Bounds on ground-state correlations in the Hubbard model on the stacked square-octagon lattice at n = 1

Spin-½ electrons move on an infinite three-dimensional lattice with sites A, B, C and D in each cell. Each cell's bonds, with the far end's cell offset in brackets, are of three types:
  α (in squares): A–B, A–D, B–C, C–D, with t = 1
  β (between squares): A–C(1,0,0), B–D(0,1,0), with t = 1
  γ (between layers): A–A(0,0,1), B–B(0,0,1), C–C(0,0,1), D–D(0,0,1), with t = 0.5
Each site has five bonds.

  H = −Σ_bonds t T_ij + Σ_sites (U/2) q_i²,

with T_ij = Σ_σ (c†_iσ c_jσ + h.c.) and q_i = n_i − 1. Here U = 6. There is n = 1 electron per site, and e is the ground-state energy per site. What can be proved about ⟨q(A000)²⟩ and ⟨T(A000,B000)⟩ and about other local means, in any ground state averaged over the translations and point symmetries of H? Sites are named by position, so B100 is site B of cell (1,0,0).

Bounds and proved ranges are rounded outwards (lower ends down, upper ends up), and a tiny safety margin can shift even round values. Percentages and ratios come from the printed numbers.

Averaging also over spin rotations and the particle–hole symmetry changes none of the means bounded here. The state's expectation values (moments) have the given density, and obey four more kinds of constraint. Minimizing and maximizing a mean over all symmetric moments that do so is a semidefinite program, whose dual certifies the range.

Positivity: ⟨O†O⟩ ≥ 0 for every O on one bond, and for all linear combinations of the following. Operators are taken from windows: those of radius 0 to 2, counted in bonds, around the sites A000 A001 hold 2, 10 and 28 sites. The largest supplies c_i; b_i. That of radius 1 supplies S_i; {n_i, n_i²}; c_i c_i; c†_i c_j; c_i c_j; q_i c_j; S_i c_j; c†_i c_j c_j. Here a pair i, j is a bond; b_iσ = (2n_i,−σ − 1)c_iσ; S is the spin. Adjoints and all spin components are included. Positivity is also imposed for all O on the sites A000 B000 C000, A000 B000 D010, A000 B000 A001, A000 A001 C100 and A000 A001 A002. These involve 810 moments and give e ≥ −0.751.

Energy: a ground state lies below every trial state. Uncorrelated sites, filled at random so as to minimize just the on-site terms, have energy 0. A Hartree–Fock state in a doubled cell (local spins up to 0.42, hardly any net spin) gives e ≤ −0.528. Separate rods holding 7/10 of the bonds, in matrix-product states of bond dimension 50, give e ≤ −0.475. So the moments' energy is held below −0.528.

Stationarity: ⟨[H, O]⟩ = 0 for every number-conserving O. A search among O of low degree gave 13 independent equations with no new moments, raising the bound to −0.748. Of three simple examples, the two most violated without stationarity follow. We write P_ij = c†_i↑ c†_i↓ c_j↓ c_j↑ + h.c., X_ij = Σ_σ (c†_iσ c_jσ + h.c.)(n_i,−σ − ½), Y_ij = Σ_σ (c†_iσ c_jσ + h.c.)(n_i,−σ − n_j,−σ)², S_ij = ½ c†_i σ c_j + h.c. (σ being the Pauli matrices) and R_kij = c†_k↑ c†_k↓ (c_i↓ c_j↑ + c_j↓ c_i↑) + h.c.
O = Σ_σ (n_i,−σ − ½) c†_iσ c_jσ − h.c., with i = C100, j = A000, gives after merging equivalent terms
  −1 + 2⟨q(A000)²⟩ + 2⟨X(A000,B100)⟩ − ⟨q(A000) q(C100)⟩ + 4⟨S(A000)·S(C100)⟩ + 2⟨P(A000,C100)⟩ + 3⟨Y(A000,C100)⟩ + ⟨X(A000,C101)⟩ − ⟨q(C100) T(A000,B100)⟩ + 4⟨S(C100)·S(A000,B100)⟩ + 2⟨R(C100,A000,B100)⟩ − 0.5⟨q(C100) T(A000,C101)⟩ + 2⟨S(C100)·S(A000,C101)⟩ + ⟨R(C100,A000,C101)⟩ = 0.
Without stationarity, the moments found at the lowest and highest ⟨q(A000)²⟩ make it −1.78 and 1.63.
O = Σ_σ (n_i,−σ − ½) c†_iσ c_jσ − h.c., with i = B000, j = A000, gives after merging equivalent terms
  −1 + 2⟨q(A000)²⟩ − ⟨q(A000) q(B000)⟩ + 4⟨S(A000)·S(B000)⟩ + 2⟨P(A000,B000)⟩ + 3⟨Y(A000,B000)⟩ + ⟨X(A000,C000)⟩ + ⟨X(A000,B001)⟩ + ⟨X(A000,D010)⟩ − 0.5⟨q(B000) T(A000,C000)⟩ + 2⟨S(B000)·S(A000,C000)⟩ + ⟨R(B000,A000,C000)⟩ − 0.5⟨q(B000) T(A000,B001)⟩ + 2⟨S(B000)·S(A000,B001)⟩ + ⟨R(B000,A000,B001)⟩ − 0.5⟨q(B000) T(A000,D010)⟩ + 2⟨S(B000)·S(A000,D010)⟩ + ⟨R(B000,A000,D010)⟩ = 0.
Without stationarity, the moments found at the lowest and highest ⟨q(A000)²⟩ make it −1.68 and 1.17.

Stability: the state is a ground state of H − μN for some chemical potential μ, so ⟨O†[H − μN, O]⟩ ≥ 0. This is imposed for linear combinations of one-site operators from the window of radius 1. Particle–hole symmetry allows μ = 0, so they may add or remove particles. For Hermitian O it is the sum rule ⟨[O, [H, O]]⟩ ≥ 0:
  O = q(A000) gives 2⟨T(A000,B000)⟩ + ⟨T(A000,A001)⟩ + ⟨T(A000,C100)⟩ ≥ 0.

The table has the proved ranges as constraints are added, and then as some are weakened again.
constraints | ⟨q(A000)²⟩ | ⟨T(A000,B000)⟩ | seconds
single bonds and energy | 0.004 to 0.829 | −0.473 to 2.000 | <0.1
positivity and energy | 0.043 to 0.374 | 0.205 to 0.976 | 4
+ stationarity | 0.098 to 0.349 | 0.240 to 0.919 | 3
+ stability | 0.098 to 0.349 | 0.240 to 0.919 | 3
no energy ceiling | 0.000 to 0.386 | −0.103 to 0.940 | 3
no energy ceiling and no stability | 0.000 to 1.000 | −0.976 to 0.976 | 2
For ⟨q(A000)²⟩, stationarity narrows the range by 24%. With no ceiling it is 1.5 times as wide, and there stability cuts 61% of the range. For ⟨T(A000,B000)⟩, stationarity narrows the range by 12%. With no ceiling it is 1.5 times as wide, and there stability cuts 47% of the range.

With all constraints, the proved ranges are these, beside uncertified values.
mean | bonds apart | proved range | best trial state
⟨q(A000)²⟩ | 0 | 0.098 to 0.349 | 0.147
⟨T(A000,B000)⟩ | 1 | 0.240 to 0.919 | 0.554
⟨T(A000,A001)⟩ | 1 | −0.194 to 0.764 | 0.255
⟨T(A000,C100)⟩ | 1 | 0.022 to 1.272 | 0.577
⟨S(A000)·S(B000)⟩ | 1 | −0.437 to 0.134 | −0.205
⟨S(A000)·S(C100)⟩ | 1 | −0.640 to 0.200 | −0.208
⟨S(A000)·S(A001)⟩ | 1 | −0.411 to 0.209 | −0.182
⟨S(A000)·S(C101)⟩ | 2 | −0.513 to 0.222 | 0.176
⟨S(B000)·S(D000)⟩ | 2 | −0.648 to 0.220 | 0.177
⟨S(A000)·S(A002)⟩ | 2 | −0.591 to 0.225 | 0.176
⟨q(A000) q(C100)⟩ | 1 | −0.166 to 0.083 | −0.042
⟨q(A000) q(A001)⟩ | 1 | −0.132 to 0.110 | −0.008
⟨q(A000) q(B000)⟩ | 1 | −0.145 to 0.070 | −0.038
⟨q(A000) q(A002)⟩ | 2 | −0.161 to 0.161 | −0.00002
⟨q(B000) q(C100)⟩ | 2 | −0.216 to 0.202 | −0.001
⟨P(A000,B000)⟩ | 1 | −0.042 to 0.121 | 0.038

The sign of the spin correlation is left open for ⟨S(A000)·S(B000)⟩, ⟨S(A000)·S(C100)⟩, ⟨S(A000)·S(A001)⟩, ⟨S(A000)·S(C101)⟩, ⟨S(B000)·S(D000)⟩ and ⟨S(A000)·S(A002)⟩. The energy itself is known to 42% of the 0.528 gained over the uncorrelated sites: −0.748 ≤ e ≤ −0.528.